The least kinetic energy at given moments

(a) A state of a particle on the unit 3-sphere has ⟨c⟩ = 6/13, ⟨c²⟩ = 11/26, ⟨c³⟩ = 3/13, ⟨c⁴⟩ = 53/208, ⟨c⁵⟩ = 15/104 and ⟨c⁶⟩ = 73/416, where c = cos θ and θ is the angle from a pole. Bound the least possible value T of ‖∇ψ‖² for such a state, with ‖ψ‖ = 1.
(b) As in (a), with ⟨c⟩ = 12/19, ⟨c²⟩ = 35/76, ⟨c³⟩ = 27/76, ⟨c⁴⟩ = 87/304, ⟨c⁵⟩ = 9/38 and ⟨c⁶⟩ = 61/304.

Bounds are rounded outwards (lower ones down, upper ones up). Gaps and percentages come from the rounded numbers as printed.

(a) Every real W(θ) gives T ≥ ⟨div W − W²⟩, where div W = W′ + 2W cot θ. For W = ΣaᵢWᵢ that is a·b − a·Ma, with bᵢ = ⟨div Wᵢ⟩ and Mᵢⱼ = ⟨WᵢWⱼ⟩, and it is largest at Ma = b/2.

Take W₁ = sin θ:
  b₁ = ⟨3c⟩ = 18/13
  M₁₁ = ⟨−c² + 1⟩ = −11/26 + 1 = 15/26
The best field is W = (6/5) sin θ, so T ≥ ((6/5)·(18/13))/2 = 54/65 > 0.83.

Add W₂ = c sin θ:
  b₂ = ⟨4c² − 1⟩ = 22/13 − 1 = 9/13
  M₁₂ = ⟨−c³ + c⟩ = −3/13 + 6/13 = 3/13
  M₂₂ = ⟨−c⁴ + c²⟩ = −53/208 + 11/26 = 35/208
The best field is W = (72c/79 + 66/79) sin θ, so T ≥ ((66/79)·(18/13) + (72/79)·(9/13))/2 = 918/1027 > 0.89.

Add W₃ = c² sin θ:
  b₃ = ⟨5c³ − 2c⟩ = 15/13 − 12/13 = 3/13
  M₁₃ = ⟨−c⁴ + c²⟩ = −53/208 + 11/26 = 35/208
  M₂₃ = ⟨−c⁵ + c³⟩ = −15/104 + 3/13 = 9/104
  M₃₃ = ⟨−c⁶ + c⁴⟩ = −73/416 + 53/208 = 33/416
The best field is W = (−41040c²/10009 + 19512c/10009 + 16176/10009) sin θ, so T ≥ ((16176/10009)·(18/13) + (19512/10009)·(9/13) − (41040/10009)·(3/13))/2 > 1.32.

The given moments are those of ψ = 1 + 3c, as follows from ⟨cⁿ⁺²⟩/⟨cⁿ⟩ = (n + 1)/(n + 4) and odd moments vanishing on the bare measure. In those averages
  norm = ⟨9c² + 6c + 1⟩ = 9/4 + 1 = 13/4
  kinetic = ⟨−9c² + 9⟩ = −9/4 + 9 = 27/4
so T ≤ (27/4)/(13/4) = 27/13 < 2.08.

So 1.32 ≤ T ≤ 2.08, a gap of 37% of the upper bound. The successive lower bounds 0.83, 0.89 and 1.32 reach 40%, 43% and 63% of it.

(b) Take W₁ = sin θ:
  b₁ = ⟨3c⟩ = 36/19
  M₁₁ = ⟨−c² + 1⟩ = −35/76 + 1 = 41/76
The best field is W = (72/41) sin θ, so T ≥ ((72/41)·(36/19))/2 = 1296/779 > 1.663.

Add W₂ = c sin θ:
  b₂ = ⟨4c² − 1⟩ = 35/19 − 1 = 16/19
  M₁₂ = ⟨−c³ + c⟩ = −27/76 + 12/19 = 21/76
  M₂₂ = ⟨−c⁴ + c²⟩ = −87/304 + 35/76 = 53/304
The best field is W = (1128/409 − 800c/409) sin θ, so T ≥ ((1128/409)·(36/19) − (800/409)·(16/19))/2 = 13904/7771 > 1.789.

Add W₃ = c² sin θ:
  b₃ = ⟨5c³ − 2c⟩ = 135/76 − 24/19 = 39/76
  M₁₃ = ⟨−c⁴ + c²⟩ = −87/304 + 35/76 = 53/304
  M₂₃ = ⟨−c⁵ + c³⟩ = −9/38 + 27/76 = 9/76
  M₃₃ = ⟨−c⁶ + c⁴⟩ = −61/304 + 87/304 = 13/152
The best field is W = (1224c²/553 − 2168c/553 + 1686/553) sin θ, so T ≥ ((1686/553)·(36/19) − (2168/553)·(16/19) + (1224/553)·(39/76))/2 = 18971/10507 > 1.805.

The given moments are those of ψ = 1 + 3c + 2c², as follows from ⟨cⁿ⁺²⟩/⟨cⁿ⟩ = (n + 1)/(n + 4) and odd moments vanishing on the bare measure. In those averages
  norm = ⟨4c⁴ + 12c³ + 13c² + 6c + 1⟩ = 1/2 + 13/4 + 1 = 19/4
  kinetic = ⟨−16c⁴ − 24c³ + 7c² + 24c + 9⟩ = −2 + 7/4 + 9 = 35/4
so T ≤ (35/4)/(19/4) = 35/19 < 1.843.

So 1.805 ≤ T ≤ 1.843, a gap of 2.1% of the upper bound. The successive lower bounds 1.663, 1.789 and 1.805 reach 90.2%, 97.1% and 97.9% of it.